Choosing operators to bound an observable: 5 electrons in 4 orbitals of HOCH₂···H···SiH₃ with H1 1.80 Å from C and 1.50 Å from Si

The reacting complex HOCH₂···H···SiH₃, with H1 1.80 Å from C and 1.50 Å from Si, in a straight line. We keep 5 electrons in 4 atom-centred combinations of ROHF/6-31G orbitals of the doublet, and freeze the other 30. They are 1 = s(H1), 2 = sp(Si→H1), 3 = p(O), 4 = sp(C).

Let a_p and b_p remove an up and a down electron from orbital p, and E_pq = a_p†a_q + b_p†b_q. Then H = Σ h_pq E_pq + ½ Σ (pq|rs) (E_pq E_rs − δ_qr E_ps) is defined by these rounded integrals, with h_pq = h_qp and (pq|rs) = (qp|rs) = (rs|pq). Any others are set to zero. That can drop small repulsion integrals, apart from their mean field, which we add to h. With that and the rounding, this H is only a model of the active space. Energies are in millihartree.
h11 = −1640, h22 = −1157, h33 = −1941, h44 = −1647, h12 = −337, h13 = −7, h14 = −137, h23 = 7, h24 = 11, h34 = 76
(11|11) = 844, (11|22) = 388, (11|33) = 199, (11|44) = 347, (22|22) = 456, (22|33) = 143, (22|44) = 197, (33|33) = 771, (33|44) = 325, (44|44) = 633
(12|12) = 13, (14|14) = 6, (34|34) = 3
(11|12) = 12, (11|13) = −2, (11|14) = −8, (11|34) = 4, (22|12) = 19, (22|14) = −5, (22|23) = 2, (22|24) = −4, (33|12) = 4, (33|14) = −4, (33|24) = 2, (44|12) = 3, (44|14) = −5, (44|24) = 12, (44|34) = 6

E₀ is the lowest energy of this finite-basis H for 5 electrons with total spin 1/2. ⟨H⟩ is linear in the moments γ_pq = ⟨E_pq⟩ and Γ(pq|rs) = ⟨E_pq E_rs⟩ − δ_qr γ_ps, the spin-free one- and two-electron reduced density matrices (RDMs). As H is real, we can take the state to be real, with γ_pq = γ_qp and Γ(pq|rs) = Γ(rs|pq) = Γ(qp|sr). Minimizing ⟨H⟩ over all values of the moments that meet a chosen set of necessary conditions is a semidefinite program, and gives a lower bound (the variational 2-RDM method, or bootstrap).

Our operators are the excitations E_pq, the triplet excitations M_pq = √6 b_p†a_q, the singlet pairs S_pq = b_q a_p + b_p a_q, the triplet pairs T_pq = √6 a_q a_p, the hole pairs S† and T†, and c_p = √2 a_p and c†. The square roots only clear fractions. Averaging a state over all directions of its spin leaves γ and Γ unchanged, so we always do so, for trial states too. Then γ and Γ determine the averages of our operators' products. Normal ordering gives
⟨S_pq†S_rs⟩ = Γ(pr|qs) + Γ(ps|qr)
⟨T_pq†T_rs⟩ = Γ(pr|qs) − Γ(ps|qr)
For holes, add 2δ_pq w_rs + 2δ_rs w_pq − δ_ps w_rq − δ_rq w_ps to each Γ(pq|rs), where w = δ − γ.

The N-representability conditions that we impose are:
- Sum rules, two for the number of electrons and one for the total spin: Σ γ_pp = 5, Σ_r Γ(pq|rr) = 4γ_pq and Σ Γ(pq|qp) = −4.
- Box bounds: 0 ≤ γ_pp ≤ 2, 0 ≤ Γ(pp|qq) ≤ 4, and any other γ is within ±1 and Γ within ±2.
- ⟨A†A⟩ ≥ 0 for each single operator A above.
- The square O†O has ⟨O†O⟩ ≥ 0 for every real combination O of the operators in a chosen basis, so that their moment matrix ⟨A†B⟩ is positive semidefinite. It has a block for each type of operator, and the constant 1 counts as type E. Complete blocks give the P (S, T), Q (S†, T†) and G (E, M) conditions.

This H is small enough to diagonalize, so we do that first. To make a trial state, we take the main kets of the exact lowest state, and optimize and round their amplitudes. This trial state, which we don't normalize, gives an upper bound. In its kets, pq creates the singlet pair a_p†b_q† + a_q†b_p†, pp creates a_p†b_p†, and a lone p creates a_p†.
ψ = 200|12 33 4⟩ + 188|11 33 4⟩ + 167|22 33 4⟩ − 63|11 33 2⟩ − 63|33 44 2⟩ − 56|33 44 1⟩ + 50|22 33 1⟩ + 47|12 44 3⟩ + 42|22 44 3⟩ + 40|11 44 3⟩ − 36|14 33 2⟩ + 16|11 34 2⟩ − 9|22 34 1⟩ + 6|11 23 4⟩ − 6|13 44 2⟩ + 6|14 22 3⟩
Its energy is U ≈ −5849.897, and its correlation energy, counted from the determinant of its most occupied natural orbitals, is 14.1. The orbitals hold 1.04, 0.96, 1.95 and 1.05 electrons. By the gap we mean U minus the lower bound, and by a gain or loss a rise or fall of the lower bound. We also solve with complete blocks beforehand, and use that bound and E₀ to judge our progress and decide when to stop.

We want to bound X = 0.5Γ(22|22) in the lowest state with this number and spin. It is the probability that orbital 2 holds two electrons, and is 0.178 in ψ. That lowest state has ⟨H⟩ ≤ U, so we add that to the conditions, and find the least and the greatest X that they allow. We start from 33 operators, and drop 2 that add little to the energy's bound. That gives this basis:
Block E: all but E33
Block M: all but M43

We first find the interval that complete blocks allow, so that we can stop if ours gets nearly as narrow. At each step we look for single operators or groups of up to three that would rule out the solution at either end, and shortlist them by cheap estimates that use ψ. We try each candidate by solving for both ends again, and keep the one that narrows the interval most per operator. Those that we show or work through are picked afterwards: the winner, the best for each end and for the energy, and a sample that favours the better ones. We give each with the lowest eigenvalue that its block would have at each end's solution, and with what it would gain for the energy's own lower bound. The ends are rounded outwards, and their rises and falls follow from the rounded ends. Choices are made before rounding, and ties or very near ties are broken arbitrarily. Gains, losses and computed bounds follow from the rounded gaps, so a very small gain or loss shows as zero. Moments, matrix entries, weights and other diagnostics are each rounded from unrounded values, so they can disagree in the last digits, or show as zero when small. Numbers are computed in floating point unless they are called proved. Proved bounds are also rounded outwards, and the proof rounds U up. By the minimizer we mean the optimal moments, taken near their analytic centre if they aren't unique.

Step 1. Now 0.1146 ≤ X ≤ 0.2281, and the gap is 4.39. We try 7 candidates, and show 5.
The solution with the greatest X has Γ(12|22) = 0.4929 (0.44 in ψ; coefficient 38 in ⟨H⟩, counting every term with this moment), Γ(11|11) = 0.385 (0.45 in ψ), Γ(11|12) = 0.4513, Γ(11|22) = 0.645, Γ(12|12) = 0.364, Γ(12|21) = 0.473 and Γ(22|22) = 0.456. For O = S12 − 0.6 S11 − 0.6 S22,
⟨O†O⟩ = [Γ(11|22) + Γ(12|21)] + 0.72Γ(11|11) + 0.72Γ(22|22) − 2.4Γ(11|12) − 2.4Γ(12|22) + 1.44Γ(12|12) = 1.1180 + 0.2772 + 0.3283 − 1.0831 − 1.1830 + 0.5242 = −0.0184, against 0.0044 in ψ.
add | eigenvalue at the least X | at the greatest | rise of the least X | fall of the greatest | gain for the energy
S11, S12, S22 | −0.018 | −0.011 | 0.0057 | 0.0044 | 0.74
S12, S22, S44 | −0.074 | −0.035 | 0.0044 | 0.0017 | 0.49
S11†, S14†, S44† | −0.12 | −0.049 | 0.0170 | 0.0070 | 1.60
S12†, S22†, S44† | −0.16 | −0.086 | 0.0129 | 0.0063 | 1.47
S14†, S22†, S44† | −0.090 | −0.049 | 0.0138 | 0.0062 | 1.37
We keep S11†, S14† and S44†.

Step 2. Now 0.1316 ≤ X ≤ 0.2211, and the gap is 2.785. We try 15 candidates, and show 5.
The solution with the least X has Γ(22|44) = 0.92 (0.98 in ψ) and Γ(14|14) = 0.012 (0.043 in ψ; coefficient 6 in ⟨H⟩). For A = S44†, B = S24† and C = S11†,
⟨A†A⟩ = 4 − 4γ44 + 2Γ(44|44) = 0.132
⟨A†B⟩ = −2γ24 + 2Γ(24|44) = 0.196, ⟨B†B⟩ = 2 − γ22 − γ44 + Γ(22|44) + Γ(24|42) = 0.355
⟨A†C⟩ = 2Γ(14|14) = 0.024, ⟨B†C⟩ = 2Γ(12|14) = 0.271, ⟨C†C⟩ = 4 − 4γ11 + 2Γ(11|11) = 0.57
So O = A − 0.8B + 0.3C has ⟨O†O⟩ = −0.019, against 0.020 in ψ.
add | at the least | at the greatest | rise | fall | energy
S14, S34, S44 | −0.0028 | −0.0083 | 0.0001 | 0.0008 | 0.060
S13† | −0.025 | −0.020 | 0.0014 | 0.0008 | 0.153
S24† | −0.012 | −0.0059 | 0.0032 | 0.0014 | 0.296
S33† | −0.017 | −0.014 | 0.0004 | 0.0003 | 0.048
T14†, T34† | −0.0016 | −0.0014 | 0.0005 | 0.0003 | 0.058
We keep S24†, which puts a singlet pair into sp(Si→H1) and sp(C).

Step 3. Now 0.1348 ≤ X ≤ 0.2197, and the gap is 2.489. We try 14 candidates, and show 8.
The solution with the greatest X has γ22 = 1.03 (0.96 in ψ) and Γ(11|11) = 0.41 (0.45 in ψ). For A = S11†, B = S22† and C = S24†,
⟨A†A⟩ = 4 − 4γ11 + 2Γ(11|11) = 0.850
⟨A†B⟩ = 2Γ(12|12) = 0.7410, ⟨B†B⟩ = 4 − 4γ22 + 2Γ(22|22) = 0.757
⟨A†C⟩ = 2Γ(12|14) = 0.271, ⟨B†C⟩ = −2γ24 + 2Γ(22|24) = 0.053, ⟨C†C⟩ = 2 − γ22 − γ44 + Γ(22|44) + Γ(24|42) = 0.353
So O = A − 0.9B − 0.6C has ⟨O†O⟩ = −0.012, against 0.011 in ψ.
add | at the least | at the greatest | rise | fall | energy
M43 | −0.0011 | −0.0013 | 0.0001 | 0.0003 | 0.022
S12† | −0.014 | −0.013 | 0.0007 | 0.0011 | 0.112
S13† | −0.0083 | −0.0029 | 0.0002 | 0.0000 | 0.023
S22† | −0.014 | −0.0084 | 0.0027 | 0.0038 | 0.421
S23† | −0.0083 | −0.0028 | 0.0002 | 0.0000 | 0.003
S34† | −0.0064 | −0.0017 | 0.0002 | 0.0000 | 0.003
T14†, T34† | −0.00036 | −0.00083 | 0.0000 | 0.0001 | 0.020
T23†, T34† | −0.00040 | −0.0010 | 0.0000 | 0.0001 | 0.022
We keep S22†, which puts a singlet pair into sp(Si→H1).

Step 4. Now 0.1375 ≤ X ≤ 0.2159, and the gap is 2.068. We try 11 candidates, and show 8.
The solution with the greatest X has Γ(12|22) = 0.482 (0.44 in ψ; coefficient 38 in ⟨H⟩), Γ(14|24) = 0.031 (−0.002 in ψ; coefficient 0 in ⟨H⟩), Γ(24|24) = −0.055 (−0.031 in ψ; coefficient 0 in ⟨H⟩), Γ(11|22) = 0.645, Γ(12|21) = 0.477, Γ(22|22) = 0.432 and Γ(44|44) = 0.16. For O = S22 − 0.9 S12 + 0.5 S44,
⟨O†O⟩ = 2Γ(22|22) + 0.81[Γ(11|22) + Γ(12|21)] + 0.5Γ(44|44) − 3.6Γ(12|22) + 2Γ(24|24) − 1.8Γ(14|24) = 0.864 + 0.909 + 0.080 − 1.735 − 0.110 − 0.056 = −0.048, against 0.071 in ψ.
add | at the least | at the greatest | rise | fall | energy
M43 | −0.00090 | −0.0013 | 0.0000 | 0.0002 | 0.008
S12, S14, S22 | −0.010 | −0.0063 | 0.0034 | 0.0018 | 0.280
S12, S22, S44 | −0.036 | −0.025 | 0.0038 | 0.0021 | 0.325
S12† | −0.0018 | −0.0054 | 0.0002 | 0.0000 | 0.012
S13† | −0.0040 | −0.0050 | 0.0001 | 0.0002 | 0.019
S23† | −0.0030 | −0.0058 | 0.0002 | 0.0001 | 0.006
S33† | −0.0032 | −0.0030 | 0.0001 | 0.0001 | 0.013
T12†, T14†, T34† | −0.00085 | −0.0012 | 0.0001 | 0.0002 | 0.015
We keep S12, S22 and S44.

Step 5. Now 0.1413 ≤ X ≤ 0.2138, and the gap is 1.743. We try 19 candidates, and show 8.
The solution with the least X has γ11 = 1.083 (1.04 in ψ), Γ(13|31) = −1.051 (−1.01 in ψ; coefficient 0 in ⟨H⟩), Γ(14|34) = −0.042 (−0.032 in ψ; coefficient 0 in ⟨H⟩), γ33 = 1.949, γ44 = 1.062, Γ(11|33) = 2.112 and Γ(44|44) = 0.187. For O = S13† + 0.6 S44†,
⟨O†O⟩ = [2 − γ11 − γ33 + Γ(11|33) + Γ(13|31)] + 0.36[4 − 4γ44 + 2Γ(44|44)] + 2.4Γ(14|34) = 0.029 + 0.045 − 0.101 = −0.027, against 0.0033 in ψ.
add | at the least | at the greatest | rise | fall | energy
M43 | −0.0015 | −0.0011 | 0.0002 | 0.0002 | 0.023
S23 | −0.000081 | −0.00027 | 0.0000 | 0.0000 | 0.003
S24 | −0.0029 | −0.0065 | 0.0014 | 0.0024 | 0.176
S33 | −0.000042 | −0.000022 | 0.0000 | 0.0000 | 0.000
S34 | −0.018 | −0.037 | 0.0034 | 0.0068 | 0.443
S12†, S13†, S23† | −0.040 | −0.014 | 0.0023 | 0.0013 | 0.158
S13† | −0.025 | −0.0079 | 0.0019 | 0.0006 | 0.121
S34† | −0.0088 | −0.0056 | 0.0011 | 0.0005 | 0.077
We keep S34, which takes a singlet pair from p(O) and sp(C).

Step 6. Now 0.1447 ≤ X ≤ 0.2070, and the gap is 1.300. We try 18 candidates, and show 6.
The solution with the least X has γ11 = 1.078 (1.04 in ψ), Γ(13|31) = −1.046 (−1.012 in ψ; coefficient 0 in ⟨H⟩), Γ(14|34) = −0.043 (−0.032 in ψ; coefficient 0 in ⟨H⟩), γ33 = 1.950, γ44 = 1.061, Γ(11|33) = 2.102 and Γ(44|44) = 0.185. For O = S13† + 0.6 S44†,
⟨O†O⟩ = [2 − γ11 − γ33 + Γ(11|33) + Γ(13|31)] + 0.36[4 − 4γ44 + 2Γ(44|44)] + 2.4Γ(14|34) = 0.028 + 0.045 − 0.103 = −0.030, against 0.0033 in ψ.
add | at the least | at the greatest | rise | fall | energy
S14, S23, S33 | −0.0016 | −0.0041 | 0.0003 | 0.0008 | 0.043
S23 | −0.000066 | −0.00017 | 0.0000 | 0.0000 | 0.002
S24 | −0.00047 | −0.00048 | 0.0001 | 0.0001 | 0.011
S12† | −0.022 | −0.017 | 0.0010 | 0.0006 | 0.079
S12†, S13†, S33† | −0.043 | −0.032 | 0.0034 | 0.0028 | 0.248
S13† | −0.026 | −0.018 | 0.0026 | 0.0019 | 0.185
We keep S13†, which puts a singlet pair into s(H1) and p(O).

Step 7. Now 0.1473 ≤ X ≤ 0.2051, and the gap is 1.115. We try 17 candidates, and show 9.
The solution with the least X has γ44 = 1.057 (1.049 in ψ). For A = T34† and B = T24†,
⟨A†A⟩ = 6 − 3γ33 − 3γ44 + Γ(33|44) − Γ(34|43) = 0.0007
⟨A†B⟩ = −3γ23 + Γ(23|44) − Γ(24|43) = −0.050, ⟨B†B⟩ = 6 − 3γ22 − 3γ44 + Γ(22|44) − Γ(24|42) = 1.64
So O = A + 0.03B has ⟨O†O⟩ = −0.00082, against 0.000081 in ψ.
add | at the least | at the greatest | rise | fall | energy
M43 | −0.00053 | −0.0013 | 0.0001 | 0.0003 | 0.015
S11, S13, S24 | −0.0045 | −0.0018 | 0.0018 | 0.0005 | 0.077
S14, S23, S33 | −0.0010 | −0.0042 | 0.0004 | 0.0009 | 0.043
S33 | −0.00083 | −0.0023 | 0.0003 | 0.0007 | 0.035
S12† | −0.010 | −0.0050 | 0.0006 | 0.0004 | 0.036
S23† | −0.0032 | −0.0014 | 0.0005 | 0.0005 | 0.036
S33† | −0.011 | −0.019 | 0.0002 | 0.0005 | 0.026
S34† | −0.0020 | −0.0034 | 0.0003 | 0.0004 | 0.024
T24†, T34† | −0.00086 | −0.0012 | 0.0001 | 0.0002 | 0.011
We keep S33, which takes a singlet pair from p(O).

Step 8. Now 0.1476 ≤ X ≤ 0.2044, and the gap is 1.080. We try 17 candidates, and show 10.
The solution with the least X has Γ(22|22) = 0.30 (0.36 in ψ). For A = S22, B = S12 and C = S14,
⟨A†A⟩ = 2Γ(22|22) = 0.59055
⟨A†B⟩ = 2Γ(12|22) = 0.81140, ⟨B†B⟩ = Γ(11|22) + Γ(12|21) = 1.14976
⟨A†C⟩ = 2Γ(12|42) = −0.0039, ⟨B†C⟩ = Γ(11|24) + Γ(12|41) = 0.1553, ⟨C†C⟩ = Γ(11|44) + Γ(14|41) = 0.723
So O = A − 0.73B + 0.16C has ⟨O†O⟩ = −0.00040, against 0.0092 in ψ.
add | at the least | at the greatest | rise | fall | energy
S11 | −0.00014 | −0.000009 | 0.0000 | 0.0000 | 0.001
S11, S13, S24 | −0.0046 | −0.0020 | 0.0020 | 0.0008 | 0.095
S11, S23, S24 | −0.0046 | −0.0020 | 0.0019 | 0.0007 | 0.090
S13 | −0.00012 | −0.00031 | 0.0000 | 0.0001 | 0.006
S14 | −0.00056 | −0.000011 | 0.0001 | 0.0000 | 0.001
S23 | −0.00019 | −0.00039 | 0.0001 | 0.0001 | 0.008
S24 | −0.00055 | −0.00018 | 0.0002 | 0.0001 | 0.009
S12† | −0.010 | −0.0055 | 0.0006 | 0.0004 | 0.040
S23† | −0.0032 | −0.0017 | 0.0004 | 0.0005 | 0.035
S34† | −0.0016 | −0.0022 | 0.0003 | 0.0003 | 0.022
We keep S12†, which puts a singlet pair into s(H1) and sp(Si→H1).

Step 9. Now 0.1482 ≤ X ≤ 0.2040, and the gap is 1.040. We try 17 candidates, and show 4.
The solution with the greatest X has γ22 = 1.00 (0.96 in ψ) and Γ(23|32) = −0.98 (−0.94 in ψ; coefficient 0 in ⟨H⟩). For A = S23†, B = S44†, C = S14† and D = S12†,
⟨A†A⟩ = 2 − γ22 − γ33 + Γ(22|33) + Γ(23|32) = 0.0158
⟨A†B⟩ = 2Γ(24|34) = 0.0495, ⟨B†B⟩ = 4 − 4γ44 + 2Γ(44|44) = 0.1483
⟨A†C⟩ = Γ(12|43) + Γ(13|42) = −0.0958, ⟨B†C⟩ = −2γ14 + 2Γ(14|44) = −0.2908, ⟨C†C⟩ = 2 − γ11 − γ44 + Γ(11|44) + Γ(14|41) = 0.598
⟨A†D⟩ = −γ13 + Γ(12|23) + Γ(13|22) = −0.010, ⟨B†D⟩ = 2Γ(14|24) = 0.002, ⟨C†D⟩ = −γ24 + Γ(11|24) + Γ(12|41) = 0.173, ⟨D†D⟩ = 2 − γ11 − γ22 + Γ(11|22) + Γ(12|21) = 1.11
So O = A − 0.9B − 0.3C + 0.06D has ⟨O†O⟩ = −0.0026, against 0.00054 in ψ.
add | at the least | at the greatest | rise | fall | energy
S11, S13, S24 | −0.0032 | −0.0014 | 0.0015 | 0.0005 | 0.064
S13 | −0.00017 | −0.00035 | 0.0001 | 0.0001 | 0.007
S14, S23 | −0.00023 | −0.0017 | 0.0001 | 0.0004 | 0.013
S23† | −0.0016 | −0.0017 | 0.0004 | 0.0008 | 0.046
We keep S23†, which puts a singlet pair into sp(Si→H1) and p(O).

Step 10. Now 0.1486 ≤ X ≤ 0.2032, and the gap is 0.994. We try 16 candidates, and show 8.
The solution with the greatest X has Γ(33|44) = 1.988 (2.003 in ψ) and Γ(24|43) = 0.034 (0.021 in ψ; coefficient 0 in ⟨H⟩). For A = S34†, B = S24† and C = S11†,
⟨A†A⟩ = 2 − γ33 − γ44 + Γ(33|44) + Γ(34|43) = 0.01035
⟨A†B⟩ = −γ23 + Γ(23|44) + Γ(24|43) = 0.0580, ⟨B†B⟩ = 2 − γ22 − γ44 + Γ(22|44) + Γ(24|42) = 0.343
⟨A†C⟩ = 2Γ(13|14) = 0.0163, ⟨B†C⟩ = 2Γ(12|14) = 0.253, ⟨C†C⟩ = 4 − 4γ11 + 2Γ(11|11) = 0.81
So O = A − 0.2B + 0.04C has ⟨O†O⟩ = −0.00058, against 0.00067 in ψ.
add | at the least | at the greatest | rise | fall | energy
S11 | −0.00021 | −0.000043 | 0.0001 | 0.0001 | 0.003
S11, S13, S24 | −0.0033 | −0.0015 | 0.0022 | 0.0007 | 0.091
S11, S14, S23 | −0.0026 | −0.0024 | 0.0009 | 0.0005 | 0.031
S11, S23, S24 | −0.0033 | −0.0014 | 0.0021 | 0.0007 | 0.088
S11, S24 | −0.0022 | −0.00076 | 0.0016 | 0.0004 | 0.066
S14, S23 | −0.00033 | −0.0014 | 0.0002 | 0.0003 | 0.010
S14, S24 | −0.00033 | −0.0012 | 0.0002 | 0.0004 | 0.009
S34† | −0.0012 | −0.0013 | 0.0002 | 0.0003 | 0.012
We keep S11 and S24.

Step 11. Now 0.1502 ≤ X ≤ 0.2028, and the gap is 0.928. We try 11 candidates, and show 5.
The solution with the greatest X has Γ(33|44) = 1.988 (2.003 in ψ) and Γ(34|43) = −0.986 (−0.997 in ψ; coefficient 3 in ⟨H⟩). For A = T34† and B = T14†,
⟨A†A⟩ = 6 − 3γ33 − 3γ44 + Γ(33|44) − Γ(34|43) = 0.00144
⟨A†B⟩ = −3γ13 + Γ(13|44) − Γ(14|43) = 0.050, ⟨B†B⟩ = 6 − 3γ11 − 3γ44 + Γ(11|44) − Γ(14|41) = 1.21
So O = A − 0.04B has ⟨O†O⟩ = −0.00062, against 0.00014 in ψ.
add | at the least | at the greatest | rise | fall | energy
M43 | −0.00057 | −0.00066 | 0.0000 | 0.0001 | 0.005
S13, S14 | −0.0038 | −0.0024 | 0.0017 | 0.0006 | 0.066
S23 | −0.0015 | −0.00092 | 0.0005 | 0.0003 | 0.022
S34† | −0.0021 | −0.0016 | 0.0005 | 0.0004 | 0.034
T14†, T34† | −0.00069 | −0.00066 | 0.0000 | 0.0001 | 0.003
We keep S13 and S14.

Step 12. Now 0.1519 ≤ X ≤ 0.2022, and the gap is 0.862. We try 10 candidates, and show 8.
The solution with the greatest X has Γ(33|44) = 1.989 (2.003 in ψ) and Γ(34|43) = −0.986 (−0.997 in ψ; coefficient 3 in ⟨H⟩). For A = T34† and B = T14†,
⟨A†A⟩ = 6 − 3γ33 − 3γ44 + Γ(33|44) − Γ(34|43) = 0.0008
⟨A†B⟩ = −3γ13 + Γ(13|44) − Γ(14|43) = 0.050, ⟨B†B⟩ = 6 − 3γ11 − 3γ44 + Γ(11|44) − Γ(14|41) = 1.20
So O = A − 0.04B has ⟨O†O⟩ = −0.0013, against 0.00014 in ψ.
add | at the least | at the greatest | rise | fall | energy
M43 | −0.0014 | −0.00082 | 0.0002 | 0.0002 | 0.011
S23 | −0.00016 | −0.000075 | 0.0001 | 0.0000 | 0.003
S33† | −0.011 | −0.0086 | 0.0003 | 0.0004 | 0.023
T13†, T14†, T34† | −0.0018 | −0.0014 | 0.0003 | 0.0003 | 0.020
T13†, T34† | −0.0011 | −0.0010 | 0.0001 | 0.0001 | 0.009
T14†, T34† | −0.0014 | −0.0013 | 0.0002 | 0.0002 | 0.014
T23†, T34† | −0.0011 | −0.0011 | 0.0001 | 0.0002 | 0.010
T24†, T34† | −0.0012 | −0.0010 | 0.0001 | 0.0001 | 0.010
We keep S33†, which puts a singlet pair into p(O).

We have added 18 operators. We stop here, because little is left to gain in this way. A greedy search for the energy's bound, in which we allow larger groups, would have added the same ones.
basis | least X | greatest X | energy's gap
chosen for X | 0.152 | 0.202 | 0.839
complete | 0.153 | 0.200 | 0.724

For a proof, we bound H + fX from below with our basis, where 1/|f| is about the multiplier of the energy condition at each end. The certificates, rounded to rational numbers and verified in exact arithmetic, prove that in every state with this number and spin:
⟨H⟩ + 71X ≥ −5839.09, so ⟨H⟩ ≤ −5849.89 gives X ≥ 0.152.
⟨H⟩ − 64X ≥ −5862.82, so ⟨H⟩ ≤ −5849.89 gives X ≤ 0.203.
So we have proved 0.152 ≤ X ≤ 0.203 in the lowest state of this H with this number and spin. The exact state from our earlier diagonalization has X ≈ 0.177.